Temple's inequality for the spin-1 XXZ model on a star with three arms

The bonds ⟨ij⟩ are 1–2, 1–3, 1–4. H = Σ J [SᵢˣSⱼˣ + SᵢʸSⱼʸ + Δ SᵢᶻSⱼᶻ], in the sector whose total Sᶻ is N below its maximum. Enclose the lowest eigenvalue E₀ for
  (a) N = 4; J = 2; Δ = 1/2
  (b) N = 4; J = 2; Δ = 2

Bounds on energies and overlaps are rounded outwards (lower ones down, upper ones up). Percentages come from the rounded numbers as printed.

(a) Turn site 1 by π about z, which reverses the sign of the transverse terms (Marshall). Label each site by its number m of steps down from Sᶻ = 1, and write each coefficient as ψ times the root of the product of the binomial coefficients C(2, m). No off-diagonal element is positive, so by Perron–Frobenius some ground state is nonnegative and has every symmetry. Up to the site permutations (2 3 4) and (2 3), and flipping all spins, the amplitudes (with their weights) are ψ₁ on 2200 (6), ψ₂ on 2110 (24), ψ₃ on 1210 (24), ψ₄ on 1111 (16). The weight w counts the configurations that share an amplitude, times that product. H is symmetric for the squared norm Σ wψ², and ⟨H⟩ = Σ wψ(Hψ)/Σ wψ². On the amplitudes, H acts as
  (Hψ)₁ = −ψ₁ − 8ψ₃
  (Hψ)₂ = −ψ₂ − 4ψ₃ − 4ψ₄
  (Hψ)₃ = −2ψ₁ − 4ψ₂
  (Hψ)₄ = −6ψ₂

Delete row and column 2. What is left maps (2, 1, 1) to (−10, −4, 0), so none of its levels is below the smallest entry-by-entry ratio of the second vector to the first (Barta). By interlacing, the second level of these equations is at least β = −5. Then ⟨(H − E₀)(H − β)⟩ ≥ 0 gives E₀ ≥ ⟨H⟩ − σ²/(β − ⟨H⟩), for a state of variance σ² with ⟨H⟩ < β (Temple), while E₀ ≤ ⟨H⟩.

ψ = (4, 4, 3, 3) has Hψ = (−28, −28, −24, −24), and
  ⟨ψ|ψ⟩ = 96 + 384 + 216 + 144 = 840
  ⟨ψ|Hψ⟩ = −672 − 2688 − 1728 − 1152 = −6240
  ⟨Hψ|Hψ⟩ = 4704 + 18816 + 13824 + 9216 = 46560
So ⟨H⟩ = −6240/840 = −52/7 ≤ −7.4285 and σ² = 46560/840 − (6240/840)² ≈ 0.2449. In terms of the three sums, Temple's bound is (β⟨ψ|Hψ⟩ − ⟨Hψ|Hψ⟩)/(β⟨ψ|ψ⟩ − ⟨ψ|Hψ⟩), so E₀ ≥ [−5·(−6240) − 46560]/[−5·840 + 6240] = −128/17 ≥ −7.5295.

ψ = (5, 5, 4, 4) has Hψ = (−37, −37, −30, −30), and
  ⟨ψ|ψ⟩ = 150 + 600 + 384 + 256 = 1390
  ⟨ψ|Hψ⟩ = −1110 − 4440 − 2880 − 1920 = −10350
  ⟨Hψ|Hψ⟩ = 8214 + 32856 + 21600 + 14400 = 77070
So ⟨H⟩ = −10350/1390 = −1035/139 ≤ −7.4460 and σ² = 77070/1390 − (10350/1390)² ≈ 0.0025. Then E₀ ≥ [−5·(−10350) − 77070]/[−5·1390 + 10350] = −633/85 ≥ −7.4471. This state's squared overlap with the ground state is at least (β − ⟨H⟩)/(β − E₀) (Eckart), and so by the lower bound at least 0.999.

Hence −7.4471 ≤ E₀ ≤ −7.4460, a gap of 0.017% of the trial energy's depth below the best unsymmetrized configuration (at −1). Numerically (uncertified) E₀ ≈ −7.44622, so the lower bound has 80% of the slack.

(b) Now
  (Hψ)₁ = −4ψ₁ − 8ψ₃
  (Hψ)₂ = −4ψ₂ − 4ψ₃ − 4ψ₄
  (Hψ)₃ = −2ψ₁ − 4ψ₂
  (Hψ)₄ = −6ψ₂

Delete row and column 2. What is left maps (3, 1, 1) to (−20, −6, 0), so β = −20/3.

ψ = (3, 3, 2, 2) has Hψ = (−28, −28, −18, −18), and
  ⟨ψ|ψ⟩ = 54 + 216 + 96 + 64 = 430
  ⟨ψ|Hψ⟩ = −504 − 2016 − 864 − 576 = −3960
  ⟨Hψ|Hψ⟩ = 4704 + 18816 + 7776 + 5184 = 36480
So ⟨H⟩ = −3960/430 = −396/43 ≤ −9.2093 and σ² = 36480/430 − (3960/430)² ≈ 0.0260. Then E₀ ≥ [−(20/3)·(−3960) − 36480]/[−(20/3)·430 + 3960] = −378/41 ≥ −9.2196.

ψ = (14, 14, 9, 9) has Hψ = (−128, −128, −84, −84), and
  ⟨ψ|ψ⟩ = 1176 + 4704 + 1944 + 1296 = 9120
  ⟨ψ|Hψ⟩ = −10752 − 43008 − 18144 − 12096 = −84000
  ⟨Hψ|Hψ⟩ = 98304 + 393216 + 169344 + 112896 = 773760
So ⟨H⟩ = −84000/9120 = −175/19 ≤ −9.2105 and σ² = 773760/9120 − (84000/9120)² ≈ 0.0083. Then E₀ ≥ [−(20/3)·(−84000) − 773760]/[−(20/3)·9120 + 84000] = −1336/145 ≥ −9.2138. This state's squared overlap with the ground state is at least 0.998.

Hence −9.2138 ≤ E₀ ≤ −9.2105, a gap of 0.063% of the trial energy's depth below the best unsymmetrized configuration (at −4). Numerically E₀ ≈ −9.21110, so the lower bound has 82% of the slack.